Band minimum with Rashba spin–orbit coupling, in a hexagonal lattice with plane group p3

A spin-½ particle in the infinite plane has H = p² + 0.6 p₁σy − 0.6 p₂σx + V, where p₁ and p₂ are the components of −i∇ along ∇x and across it (on the side of ∇y), and

V = 0.3 C₁ − 0.1 C₂
C₁ = sin x − sin y − sin(x − y)
C₂ = sin(3x − y) − sin(2x − 3y) − sin(x + 2y)

The coordinates are the phases bᵢ·r of the cell's reciprocal basis, so ∇² = ∂x² + ∂x∂y + ∂y², with energies in units of ħ²b₁²/2m. Reciprocal vectors G = (h, j) have integer entries, and |G|² = h² + hj + j². Bound its least energy E₁ over all Bloch vectors.

Bounds are rounded outwards (lower ones down, upper ones up), and squared distances are rounded up. Percentages come from the printed numbers.

Term by term V ≥ −(0.3×3 + 0.1×3) = −1.2, and subdividing the cell proves V ≥ v = −0.704. First bound E₀, the least energy of p² + V, whose eigenfunction is positive and so fully symmetric.

function | t = p² | mean square
f₁ = 1 | 0 | 1
f₂ = cos x + cos y + cos(x − y) | 1 | 3/2
f₃ = sin x − sin y − sin(x − y) | 1 | 3/2
f₄ = cos(2x − y) + cos(x − 2y) + cos(x + y) | 3 | 3/2
f₅ = cos 2x + cos 2y + cos(2x − 2y) | 4 | 3/2
f₆ = sin(3x − y) − sin(2x − 3y) − sin(x + 2y) | 7 | 3/2
f₇ = cos(3x − 2y) + cos(2x + y) + cos(x − 3y) | 7 | 3/2
f₈ = cos 3x + cos 3y + cos(3x − 3y) | 9 | 3/2
f₉ = cos(4x − 2y) + cos(2x − 4y) + cos(2x + 2y) | 12 | 3/2
f₁₀ = cos(4x − y) + cos(3x − 4y) + cos(x + 3y) | 13 | 3/2

C₁f₁ = f₃
C₂f₁ = f₆
Vf₁ = 0.3 f₃ − 0.1 f₆
C₁f₃ = (3/2) f₁ − f₂ + f₄ − (1/2) f₅
C₂f₃ = (1/2) f₄ − (1/2) f₅ − (1/2) f₇ + (1/2) f₈ + (1/2) f₉ − (1/2) f₁₀
Vf₃ = 0.45 f₁ − 0.3 f₂ + 0.25 f₄ − 0.1 f₅ + 0.05 f₇ − 0.05 f₈ − 0.05 f₉ + 0.05 f₁₀

Orthogonal to f₁ and f₃, p² + V ≥ t + v ≥ 1 − 0.704 = 0.296. So E = −0.15 is a lower bound if the Schur complement of p² + V − E on f₁ and f₃ is nonnegative. Each other function lowers that by at most the product of its couplings over t + v − E, which leaves [[a, b], [b, c]], with
a = 0.15 − 0.015/6.446 ≥ 0.1476
c = 1.725 − 0.135/0.446 − 0.09375/2.446 − 0.015/3.446 − 0.00375/6.446 − 0.00375/8.446 − 0.00375/11.446 − 0.00375/12.446 ≥ 1.3779
b = 0.45
As a > 0 and ac ≥ b², E₀ ≥ −0.15. From above, f₁ + u f₃ has energy (0.9 u + 1.5 u²)/(1 + 1.5 u²), and u = −0.27 gives E₀ ≤ −0.120. More functions give −0.1331 ≤ E₀ ≤ −0.1330.

Without V the least energy is min [p² − 0.6 |p|] = −0.09, so E₁ ≥ −0.794. Multiplying the minimizing spinor plane wave by that eigenfunction gives E₁ ≤ E₀ − 0.09 ≤ −0.223. Completing squares, H = (p₁ + 0.3σy)² + (p₂ − 0.3σx)² − 0.18 + V. A gauge field, even a matrix one, can't bring the kinetic energy below that of the spinor's modulus, so this diamagnetic inequality gives E₁ ≥ E₀ − 0.18 ≥ −0.314. Or give a share s of p² to the spin terms and the rest to V, and add the two parts' least energies. These rows include the best of s = 0.1, 0.2, …, 0.9:

s | spin part ≥ | lattice part ≥ | E₁ ≥
0.3 | −0.300 | −0.184 | −0.484
0.5 | −0.180 | −0.240 | −0.420
0.7 | −0.129 | −0.328 | −0.457

V's symmetries, with the spin turned to match, and time reversal leave 1/6 of the zone, a triangle with corners Γ = (0, 0), K′ = (2/3, −1/3) and K = (1/3, 1/3). Keep 146 spinor waves, and use H ≥ p² − 0.6 |p| − 0.704 on the rest, with |p| ≥ |G| − max |k|, in a Schur complement at energy 0.4, to get a lower matrix. Cut the domain into cells, and let μ be the lower matrix's least eigenvalue at k, which is at most the lowest band there. For any point c, μ − |k − c|² is concave in k, so its least value at the corners bounds the whole cell. With rounded entries, eight triangles give E₁ ≥ −0.271:

corners | μ there | c | squared distance to c | least difference
Γ, (1/6, −1/12), (1/6, 1/6) | −0.194, −0.232, −0.250 | (0.17, 0.08) | 0.049, 0.028, 0.008 | −0.260
(1/6, −1/12), (1/3, −1/6), (1/6, 1/6) | −0.232, −0.250, −0.250 | (0.25, 0) | 0.021, 0.021, 0.021 | −0.271
(1/6, 1/6), (1/4, 0), (1/3, 1/12) | −0.250, −0.247, −0.247 | (0.24, 0.1) | 0.005, 0.010, 0.008 | −0.257
(1/6, 1/6), (1/3, 1/12), K | −0.250, −0.247, −0.240 | (0.24, 0.24) | 0.017, 0.019, 0.027 | −0.267
(1/4, 0), (1/3, −1/6), (1/3, 1/12) | −0.247, −0.250, −0.247 | (0.33, −0.05) | 0.005, 0.014, 0.019 | −0.266
(1/3, −1/6), (1/2, 0), (1/3, 1/12) | −0.250, −0.226, −0.247 | (0.33, −0.05) | 0.014, 0.040, 0.019 | −0.266
(1/3, −1/6), K′, (1/2, 0) | −0.250, −0.240, −0.226 | (0.48, −0.19) | 0.019, 0.029, 0.041 | −0.269
(1/3, 1/12), (1/2, 0), K | −0.247, −0.226, −0.240 | (0.33, 0.19) | 0.012, 0.033, 0.022 | −0.262

Ritz's value at (3/8, −3/16), found by the bisection below, gives E₁ ≤ −0.250190. The slack is the distance to the best upper bound, as a share of E₀ − E₁ ≈ 0.117. Now bisect the worst cell repeatedly, each half keeping its parent's bound if that is better. Here the corner values and distances aren't rounded.

method | E₁ ≥ | slack | time
diamagnetic | −0.314 | 55% | –
sharing, s = 0.5 | −0.420 | 145% | –
one triangle | −0.338 | 75% | 24 ms
eight triangles | −0.271 | 18% | 0.3 s
30 triangles | −0.2532 | 2.6% | 1.0 s
120 triangles | −0.250229 | 0.033% | 4.1 s

So −0.250229 ≤ E₁ ≤ −0.250190. At Γ the band is at least −0.194, so the minimum isn't there. The spin terms gain between 1.30 and 1.31 times what they do without V. At other couplings:

spin–orbit terms times | E₀ − E₁ | without V | a near-best k
0.5 | [0.028, 0.029] | 0.023 | (0.11, 0.06)
1 | [0.117, 0.118] | 0.090 | (0.38, −0.19)
1.5 | [0.284, 0.285] | 0.203 | (0.67, −0.33)